Ground-state bootstrap of a soft mode with three components

On the whole of ℝ³, with ħ = 1, H = ½(p_x² + p_y² + p_z²) + V and
  V = −0.5(x² + y² + z²) + 0.1(x² + y² + z²)² + 0.25xyz.
Bound the ground energy E₀ on both sides.

Bounds, including derived ones, are rounded outwards (lower ones down, upper ones up). Widths and growth factors come from the printed numbers, and keep two significant digits.

Expanded, V = 0.1x⁴ + 0.2x²y² + 0.2x²z² + 0.1y⁴ + 0.2y²z² + 0.1z⁴ + 0.25xyz − 0.5x² − 0.5y² − 0.5z². The ground state is invariant under (y, z) → (−y, −z), (x, z) → (−x, −z), (y, z) → (z, y) and (x, y) → (y, x). The partial derivatives of V are
  V_x = 0.4x³ + 0.4xy² + 0.4xz² + 0.25yz − x
  V_y = 0.4x²y + 0.4y³ + 0.4yz² + 0.25xz − y
  V_z = 0.4x²z + 0.4y²z + 0.4z³ + 0.25xy − z
Stationarity, ⟨[H, O]⟩ = 0, gives
  O = xp_x: ⟨p_x²⟩ = 0.4⟨x⁴⟩ + 0.4⟨x²y²⟩ + 0.4⟨x²z²⟩ + 0.25⟨xyz⟩ − ⟨x²⟩
So E₀ = ⟨ε⟩, with ε = 0.3x⁴ + 0.6x²y² + 0.6x²z² + 0.3y⁴ + 0.6y²z² + 0.3z⁴ + 0.625xyz − x² − y² − z².

Every state has ⟨O†O⟩ ≥ 0, and the ground state also has ⟨O†[H, O]⟩ ≥ 0, as O cannot lower its energy. For O = ∂_x + W, with a polynomial W, these are ⟨P⟩ ≥ 0 and ⟨N⟩ ≥ 0, where
  P = xV_x + W² − W_x, N = ½V_xx − 2WV_x + 0.5|∇W|², and likewise in the other variables.

From below:
  O = ∂_x + 0.5x + 0.2yz: P₁ = 0.4x⁴ + 0.4x²y² + 0.4x²z² + 0.04y²z² + 0.45xyz − 0.75x² − 0.5
  O = ∂_y + 0.5y + 0.2xz: P₂ = 0.4x²y² + 0.04x²z² + 0.4y⁴ + 0.4y²z² + 0.45xyz − 0.75y² − 0.5
  O = ∂_z + 0.5z + 0.2xy: P₃ = 0.04x²y² + 0.4x²z² + 0.4y²z² + 0.4z⁴ + 0.45xyz − 0.75z² − 0.5
  ε − 0.5P₁ − 0.5P₂ − 0.5P₃ = 0.1x⁴ + 0.18x²y² + 0.18x²z² + 0.1y⁴ + 0.18y²z² + 0.1z⁴ − 0.05xyz − 0.625x² − 0.625y² − 0.625z² + 0.75
This equals −0.37 + Σ vᵀGv, where the positive pivots of G's Gaussian elimination show that it is a sum of squares:
  v = (z², y², x², 1), G = [0.1, 0.09, 0.09, −0.3265; 0.09, 0.1, 0.078, −0.3125; 0.09, 0.078, 0.1, −0.3125; −0.3265, −0.3125, −0.3125, 1.12], pivots ≈ 0.10, 0.019, 0.019, 0.010
  v = (xy, z), G = [0.024, −0.025; −0.025, 0.028], pivots ≈ 0.024, 0.0020
Hence E₀ ≥ −0.37.

From above:
  O = ∂_x + 1.1x: N₄ = −0.88x⁴ − 0.88x²y² − 0.88x²z² − 0.55xyz + 2.8x² + 0.2y² + 0.2z² + 0.105
  O = ∂_y + 1.1y: N₅ = −0.88x²y² − 0.88y⁴ − 0.88y²z² − 0.55xyz + 0.2x² + 2.8y² + 0.2z² + 0.105
  O = ∂_z + 1.1z: N₆ = −0.88x²z² − 0.88y²z² − 0.88z⁴ − 0.55xyz + 0.2x² + 0.2y² + 2.8z² + 0.105
  −ε − 0.38N₄ − 0.38N₅ − 0.38N₆ = 0.0344x⁴ + 0.0688x²y² + 0.0688x²z² + 0.0344y⁴ + 0.0688y²z² + 0.0344z⁴ + 0.002xyz − 0.216x² − 0.216y² − 0.216z² − 0.1197
This equals −0.48 + 0.001x²z² + 0.001x²y² + Σ vᵀGv:
  v = (z², y², x², 1), G = [0.0344, 0.0334, 0.0339, −0.108; 0.0334, 0.0344, 0.0339, −0.108; 0.0339, 0.0339, 0.0344, −0.1085; −0.108, −0.108, −0.1085, 0.3603], pivots ≈ 0.034, 0.0020, 5.0×10⁻⁴, 0.016
  v = (yz, x), G = [0.002, 0.001; 0.001, 0.001], pivots ≈ 0.0020, 5.0×10⁻⁴
Hence E₀ ≤ 0.48.

Give weight 1 to x, y and z and weight 2 to each momentum. Both conditions, for all O up to a total weight, and stationarity, for products of two such O, form a semidefinite program in the moments. Its least and greatest ⟨H⟩ bound E₀, and its duals are checked exactly. The width between the bounds is relative to the zero-point energy, E₀ − min V ≈ 0.984.

constraints | free moments | lower | upper | width | seconds
⟨V⟩ with position moments only | 4 | −0.8518 | none | — | 0.01
weight 2, without ⟨O†[H, O]⟩ ≥ 0 | 4 | −0.274 | none | — | 0.02
weight 2 (13 operators) | 5 | −0.274 | 0.457 | 0.74 | 0.03
weight 3 (32 operators) | 11 | 0.117 | 0.324 | 0.21 | 0.06
weight 4 (71 operators) | 20 | 0.13247 | 0.145 | 0.013 | 0.2
weight 5 (140 operators) | 37 | 0.1326474 | 0.132695 | 4.8×10⁻⁵ | 0.7
weight 6 (259 operators) | 60 | 0.132648649 | 0.13264891 | 2.7×10⁻⁷ | 4

Trial states give E₀ ≤ 0.173 (Hartree product) and E₀ ≤ 0.132648690 (24 oscillator states a variable). The bootstrap's upper bound passes the first at weight 4.

With constraints left out at weight 5, each bound's distance from the opposite end of the best interval, [0.132648649, 0.132648690], grows by the factor in brackets:

restriction | lower | upper
momenta appear in no product | 0.102 (×24000) | 0.396 (×5700)
no product of two momenta | 0.13237 (×220) | 0.1357 (×66)
no O above weight 2 mixes variables | 0.052 (×63000) | 0.362 (×4900)
⟨O†[H, O]⟩ ≥ 0 only to weight 4, stationarity kept | 0.13247 (×140) | 0.145 (×270)
⟨O†O⟩ only to weight 4 | 0.132633 (×12) | 0.1360 (×72)

The same constraints bound other means. The further columns are uncertified.

mean of | certified at weight 5 | a loose optimum at weight 2, without ⟨O†[H, O]⟩ ≥ 0 | Hartree product state
x² | [0.83562, 0.83567] | 1.10 | 0.79
x²y² | [0.60507, 0.60516] | 1.21 | 0.62
x⁴ | [1.77995, 1.78014] | 1.21 | 1.58
p_x² | [0.33979, 0.33983] | 0.26 | 0.34

The covariance of x² and y² is in [−0.09328, −0.09310], so they are anticorrelated. O = x − 0.09yz − 0.04x³ − 0.04xy² − 0.04xz² has zero mean, ⟨O[H, O]⟩ ≤ 0.3648 and ⟨O²⟩ ≥ 0.6346, so E₁ − E₀ ≤ 0.575 (diagonalization gives 0.572). The harmonic approximation min V + ½Σω, with min V ≈ −0.8517 and ω ≈ 0.715, 0.715, 1.502, gives 0.6143, which is provably too high.